Spin conditions in density-matrix bounds: the cyanogen radical anion (NCCN⁻), (5e, 6o)

The model geometry is planar C2h, with these bond lengths in Å: C1–N1, C2–N2 1.20; C1–C2 1.38. Angle: N1–C1–C2 161°. Dihedral: N1–C1–C2–N2 180°. H is the Coulomb Hamiltonian of 5 electrons in the 6 natural orbitals of a ²Bu CASSCF/cc-pVDZ solution, with 11 inner orbitals (5 ag, 1 au, 5 bu) kept full. This finite model is defined by its integrals in double precision, and its lower bounds say nothing about the continuum.

Orbitals (C2h labels; main atomic weights):
1 (ag): in-plane π(C–N); N 2p 68%, C 2p 31%
2 (bg): π(C–N); N 2p 68%, C 2p 31%
3 (bu): in-plane π*(C–N); N 2p 68%, C 2p 24%
4 (au): π*(C–N); N 2p 63%, C 2p 33%
5 (ag): in-plane π*(C–N, C–C); C 2p 60%, N 2p 31%
6 (bg): π*(C–N, C–C); C 2p 64%, N 2p 32%

The determinant Φ with occupations |221000⟩ and unpaired spins up lies at −184.5557 hartree. E is H's lowest doublet eigenvalue, in millihartree (mEh) from there, and −E will be called the correlation energy. How much does each way of imposing the spin tighten the lower bound, and can the bounds order the doublet and the quartet of this H?

Energy bounds are rounded outwards (lower ones down, upper ones up). The gaps and percentages that follow come from the printed numbers.

⟨H⟩ is linear in the one- and two-electron density matrices (the moments), so its minimum under conditions that every state obeys is a lower bound, here certified in interval arithmetic. The minimizing moments are called the optimum. With annihilators a, occupations n = a†a and their total N, ⟨B†B⟩ ≥ 0 for any linear combination B of monomials aa (D), a†a† (Q) or a†a (G). For aaa (T1) or a†aa (T2), the three-electron terms cancel in ⟨B†B + BB†⟩ ≥ 0. T2′ is ⟨B†B + CC†⟩ ≥ 0, where C is of type a†aa and B adds single annihilators to it.

Full CI (51 ²Bu functions) gives a state Ψ with the leading weights |221000⟩ 0.930, |121010⟩ 0.017, |112100⟩ 0.014, |201200⟩ 0.014, |210110⟩ 0.010, |111011⟩ 0.0057 and occupations 1.951, 1.933, 1.004, 0.056, 0.044, 0.011. Ψ proves E ≤ −75.864 and is numerically exact, so a lower bound's gap to that is its own slack. The lowest quartet (⁴Ag, led by |211100⟩ 0.937, |111110⟩ 0.022) is at most 137.967 and the lowest sextet (⁶Ag, led by |111110⟩ 0.977, |101111⟩ 0.023) is at most 521.0.

With only ⟨X(N − 5)⟩ = 0, for X = 1 or a†a, every spin is admitted. ⟨X(S_z − 1/2)⟩ = 0 admits every S ≥ 1/2. ⟨S²⟩ = 3/4 can also be put on spin-averaged moments. One can also fix ⟨S²⟩ together with any S_z of the doublet. In the top component, S_z = 1/2, which is Ψ's and has 3 ↑ and 2 ↓ electrons, ⟨S₋S₊⟩ = 3/4 − 1/2×3/2 = 0, so ⟨XS₊⟩ = 0 as well.

Lower bounds on E, with gaps over the correlation energy:
imposed | moments | DQG | DQG+T1 | DQG+T1+T2′ | seconds | ⟨S²⟩ at DQG
no spin | 117 | −93.12 (23%) | −83.72 (10%) | −76.770 (1.2%) | 0.05/0.08/0.3 | 0.64
S², averaged | 117 | −91.29 (20%) | −83.71 (10%) | −76.747 (1.2%) | 0.07/0.1/0.5 | 0.75
S_z = 1/2 alone | 274 | −82.53 (8.8%) | −79.56 (4.9%) | −76.206 (0.45%) | 0.2/0.3/1.4 | 0.75
S², S_z = 1/2, S₊ | 274 | −82.38 (8.6%) | −79.43 (4.7%) | −76.148 (0.37%) | 0.2/0.3/1.5 | 0.75

The top component closes 58% of the averaged DQG gap.

With S_z = 1/2 alone, the DQG optimum breaks ⟨XS₊⟩ = 0 for X = a†₃↓a₃↑.
term of XS₊ | Ψ | that optimum
a†₁↑a†₃↓a₃↑a₁↓ | −0.006 | −0.008
a†₂↑a†₃↓a₃↑a₂↓ | 0.000 | 0.002
n₃↓ − n₃↑n₃↓ | 0.012 | 0.018
a†₃↓a†₄↑a₄↓a₃↑ | 0.000 | −0.002
a†₃↓a†₅↑a₅↓a₃↑ | −0.006 | −0.005
a†₃↓a†₆↑a₆↓a₃↑ | 0.000 | 0.000
sum | 0.000 | 0.005

Even in the top component, the DQG optimum violates T1, for example on orbitals 2 [π(C–N)], 4 [π*(C–N)] and 6 [π*(C–N, C–C)]. For B = a₆↑a₄↑a₂↑ (braces are anticommutators), {B†, B} = n₂↑n₄↑n₆↑ + (1−n₂↑)(1−n₄↑)(1−n₆↑) = 1 − n₂↑ − n₄↑ − n₆↑ + n₂↑n₄↑ + n₂↑n₆↑ + n₄↑n₆↑ has the rounded mean 0.000 in Ψ, but −0.006 in that optimum. Alone, this inequality gives E ≥ −81.94, closing 6.8% of the gap.

There too, the DQG optimum violates T2, for example on orbitals 2 [π(C–N)], 3 [in-plane π*(C–N)], 4 [π*(C–N)], 5 [in-plane π*(C–N, C–C)] and 6 [π*(C–N, C–C)]. Take B₁ = a†₃↑a₆↑a₄↑ and B₂ = a†₅↑a₆↑a₂↑.
rounded mean of | Ψ | DQG
{B₁†, B₁} = (1−n₃↑)n₄↑n₆↑ + n₃↑(1−n₄↑)(1−n₆↑) = n₃↑ − n₃↑n₄↑ − n₃↑n₆↑ + n₄↑n₆↑ | 0.9484 | 0.9344
{B₂†, B₂} = n₂↑(1−n₅↑)n₆↑ + (1−n₂↑)n₅↑(1−n₆↑) | 0.0063 | 0.0002
{B₁†, B₂} = −[n₆↑ + (1−n₆↑)]a†₄↑a†₅↑a₃↑a₂↑ = −a†₄↑a†₅↑a₃↑a₂↑ | −0.0664 | −0.0582
In the last column the cross term's size exceeds the Cauchy–Schwarz limit √(0.9344×0.0002) = 0.0137. For B = B₁ + 10B₂, ⟨B†B + BB†⟩ = 0.9344 + 100×0.0002 − 20×0.0582 = −0.2096, against 0.2504 in Ψ. Alone, this 2×2 block gives E ≥ −82.30, closing 1.2% of the gap.

With averaged moments, the DQG optimum violates T1, for example on orbitals 1 [in-plane π(C–N)], 3 [in-plane π*(C–N)] and 5 [in-plane π*(C–N, C–C)]. For B = a₅↑a₃↑a₁↑, {B†, B} = n₁↑n₃↑n₅↑ + (1−n₁↑)(1−n₃↑)(1−n₅↑) = 1 − n₁↑ − n₃↑ − n₅↑ + n₁↑n₃↑ + n₁↑n₅↑ + n₃↑n₅↑ has the rounded mean 0.000 in the averaged Ψ, but −0.013 in that optimum.

The quartet is bounded with averaged moments and ⟨S²⟩ = 15/4. With the top component's bounds and the two trial energies, that encloses its height above the doublet.
conditions | quartet ≥ | at least | at most
DQG | 104.9 | 104.9 − (−75.864) = 180.764 | 137.967 − (−82.38) = 220.347
DQG+T1 | 120.01 | 120.01 − (−75.864) = 195.874 | 137.967 − (−79.43) = 217.397
DQG+T1+T2′ | 122.91 | 122.91 − (−75.864) = 198.774 | 137.967 − (−76.148) = 214.115
DQG proves that the doublet is the lower of the two in these orbitals, and the last rung pins the splitting to a width of 15.341, or 7.2% of the trial energies' difference.